Moment hierarchy for the spin-1 Heisenberg model on the simplex-decorated martini lattice, J = (0.2, −1, 0.6, −0.5, −0.3)

Spins 1 sit on the infinite martini lattice with every site replaced by a fully connected group of sites, one for each of its bonds. Its 2D cell has twelve sites (A1 to A3, B1 to B6, C1 to C3), and C2(0,−1) is C2 shifted by (0,−1) cells. Each cell's 18 bonds form five symmetry classes:
class 1, J₁ = 0.2: A1–B1, A1–B3, A2–B2, A2–B4, A3–B5, A3–B6 (making three-site paths)
class 2, J₂ = −1: B1–B3, B2–B4, B5–B6 (making dimers)
class 3, J₃ = 0.6: C1–C2, C1–C3, C2–C3 (making triangles)
class 4, J₄ = −0.5: B1–B2, B3–B5, B4–B6 (making dimers)
class 5, J₅ = −0.3: A1–C2(0,−1), A2–C1, A3–C3(−1,0) (making dimers)
H = Σ J Sᵢ·Sⱼ counts each bond once, with ħ = 1. Bound the ground-state energy per site, e.

Bounds and proved ranges are rounded outwards (lower ends down, upper ends up), and a tiny safety margin can shift even round values. Gaps and percentages come from the printed numbers.

Let c₁, c₂, c₃, c₄, c₅ be the means of ⟨S·S⟩ over each class. Then e = 0.1 c₁ − 0.25 c₂ + 0.15 c₃ − 0.125 c₄ − 0.075 c₅. Adding angular momenta shows −c₂ ≥ −1 on a bond, −c₄ ≥ −1 on a bond, −c₅ ≥ −1 on a bond, 2c₁ ≥ −3 on a two-arm star (A1, B1, B3) and 3c₃ ≥ −3 on a triangle (C1, C2, C3). Multiplying by 0.25, 0.125, 0.075, 0.05 and 0.05 and summing gives e ≥ −0.7500.

Any state bounds e from above. These repeat a unit along the given cell vectors, perhaps with commuting or disjoint gates on top, so that interval arithmetic can evaluate them on the infinite lattice.
optimized unit | repeated by | e ≤
24 unentangled spins | (1,0) (1,−2) | −0.6134
24 spins with 36 commuting gates exp(−iθSᶻSᶻ), one a bond, in local axes | (1,0) (1,−2) | −0.6570
two 9-site and two 3-site clusters | (1,0) (1,−2) | −0.6720
two 9-site and two 3-site clusters joined by six 2-site gates | (1,0) (1,−2) | −0.6766

The matrix ⟨P†Q⟩ over any list of operators is positive semidefinite in every state. A ground state averaged over symmetries keeps its energy, so entries can be equated under translations and 6 point operations, and many vanish or coincide by spin symmetries and time reversal. Optimizing over the remaining entries, or moments, is a semidefinite program, whose dual certificate is verified in interval arithmetic. Lists are centred on A1, B1 and C1, with 1 included, and reach is the sum of an operator's sites' distances from the centre, in bonds. For example, with A1, B1, C2(0,−1) as sites 0 to 2, the matrix's real part, summed over components, includes
P \ Q | S₀ | S₁ | S₂ | iS₀×S₁ | iS₀×S₂
S₀ | 2 | c₁ | c₅ | −c₁ | −c₅
S₁ | c₁ | 2 | ⟨S₁·S₂⟩ | c₁ | 0
S₂ | c₅ | ⟨S₁·S₂⟩ | 2 | 0 | c₅
iS₀×S₁ | −c₁ | c₁ | 0 | 4 − c₁ − ⟨(S₀·S₁)²⟩ | 2⟨S₁·S₂⟩ − Re⟨(S₀·S₁)(S₀·S₂)⟩
iS₀×S₂ | −c₅ | 0 | c₅ | 2⟨S₁·S₂⟩ − Re⟨(S₀·S₁)(S₀·S₂)⟩ | 4 − c₅ − ⟨(S₀·S₂)²⟩

rung | operators added (how many at each centre) | moments | e ≥ | relative gap to −0.6766 | uncertified c₁, c₂, c₃, c₄, c₅ | seconds
1 | Sᵢ to reach 1 (4+4+4) | 9 | −1.2501 | 85% | −2.00, 2.00, −1.00, 2.00, 2.00 | <0.1
2 | Sᵢ to reach 5 (28+26+32) | 114 | −1.2501 | 85% | −2.00, 2.00, −1.00, 2.00, 2.00 | <0.1
3 | Sᵢ·Sⱼ on bonds to reach 8 (26+23+28) | 249 | −1.2501 | 85% | −2.00, 2.00, −1.00, 2.00, 2.00 | <0.1
4 | Sᵢ×Sⱼ on bonds to reach 8 (26+23+28) | 492 | −0.7066 | 4.4% | −1.39, 1.00, −0.90, 0.96, 0.83 | 0.2
5 | rank-2 SᵢSⱼ on bonds to reach 8 (26+23+28) | 492 | −0.7066 | 4.4% | −1.39, 1.00, −0.90, 0.96, 0.83 | 0.3
6 | products of spins two steps apart to reach 3 (24+24+24) | 912 | −0.6999 | 3.4% | −1.36, 1.00, −0.90, 0.95, 0.80 | 0.9
7 | three-spin products to reach 3 (28+28+28) | 1398 | −0.6949 | 2.7% | −1.35, 1.00, −0.88, 0.95, 0.80 | 1
8 | Sᵢ to reach 6 (40+36+40); Sᵢ×Sⱼ on bonds to reach 11 (48+44+52); products of spins two steps apart to reach 7 (84+78+90); three-spin products to reach 7 (72+76+72) | 4419 | −0.6939 | 2.6% | −1.35, 1.00, −0.88, 0.95, 0.79 | 28
Rank 2 is the symmetric traceless part of the tensor product, and pairs two steps apart get all three products. Three-spin products live on connected triples, as Sᵢ(Sⱼ·Sₖ) and Sᵢ·(Sⱼ×Sₖ). The levels of a bond require −c₂ ≥ −1, but rungs 1, 2 and 3 have −2.00, −2.00 and −2.00. Rung 4 has −1.00.

Starting from rung 7's −0.6949, each group of operators is either dropped or extended by one shell, and the extensions' gains were used to choose rung 8:
operators | e ≥ if dropped | next reach (how many) | moments | e ≥ if extended
Sᵢ | −0.7001 | 6 (40+36+40) | 1613 | −0.6949
Sᵢ·Sⱼ on bonds | −0.6963 | 9 (34+31+38) | 1506 | −0.6949
Sᵢ×Sⱼ on bonds | −0.7035 | 9 (34+31+38) | 1614 | −0.6947
rank-2 SᵢSⱼ on bonds | −0.6949 | 9 (34+31+38) | 1722 | −0.6949
products of spins two steps apart | −0.6972 | 4 (42+45+42) | 1620 | −0.6945
three-spin products | −0.6999 | 4 (36+36+36) | 1548 | −0.6947
Dropping Sᵢ×Sⱼ on bonds costs most, 0.0086 or 47% of that rung's gap. Of the extensions that were run, that of products of spins two steps apart gains most, 0.0004 or 2.2% of that rung's gap.

Rung 8 raises the −0.7500 worked out above to −0.6939, with a separate certificate that isn't printed. So −0.6939 ≤ e ≤ −0.6766, which is 0.0632 to 0.0805 below the unentangled state's −0.6134. Diagonalizing 12 sites with periods (1,0) (0,1) gives an uncertified −0.6714, which the upper bound rules out for the infinite lattice. Minimizing and maximizing a mean under rung 7 and e ≤ −0.6766 bounds it too.
symmetry-averaged mean | rung 8, uncertified | best trial state | proved range
c₁ | −1.346 | −1.293 | −1.480 to −1.066
c₂ | 0.998 | 0.999 | ≥ 0.925
c₃ | −0.877 | −0.911 | not run
c₄ | 0.952 | 0.961 | not run
c₅ | 0.789 | 0.545 | 0.315 to 0.989
S·S on A1–C1(0,−1) (2 steps) | −0.443 | not run | −0.692 to −0.104
S·S on A1–B2 (2 steps) | −0.995 | not run | −1.260 to −0.556
S·S on A1–A2(0,−1) (3 steps) | −0.473 | not run | −0.823 to 0.752
S·S on A1–B4 (3 steps) | −0.942 | not run | not run
S·S on A1–B4(0,−1) (4 steps) | 0.470 | not run | not run

At other values of the spin S, rung 7 and a state with commuting gates, its repeating unit and angles chosen afresh for each row, give these bounds, beside the rung's uncertified means, all divided by S²:
S | e/S² ≥ | e/S² ≤ | relative gap | c₁ | c₂ | c₃ | c₄ | c₅ | S·S on A1–C1(0,−1)
1/2 | −0.7481 | −0.7122 | 5.0% | −1.78 | 1.00 | −0.98 | 0.89 | 0.83 | −0.52
3/2 | −0.6690 | −0.6416 | 4.3% | −1.22 | 1.00 | −0.73 | 0.97 | 0.88 | −0.48
2 | −0.6571 | −0.6342 | 3.6% | −1.16 | 1.00 | −0.67 | 0.98 | 0.91 | −0.49
5/2 | −0.6502 | −0.6299 | 3.2% | −1.13 | 1.00 | −0.63 | 0.98 | 0.93 | −0.49
3 | −0.6457 | −0.6271 | 3.0% | −1.10 | 1.00 | −0.61 | 0.99 | 0.94 | −0.50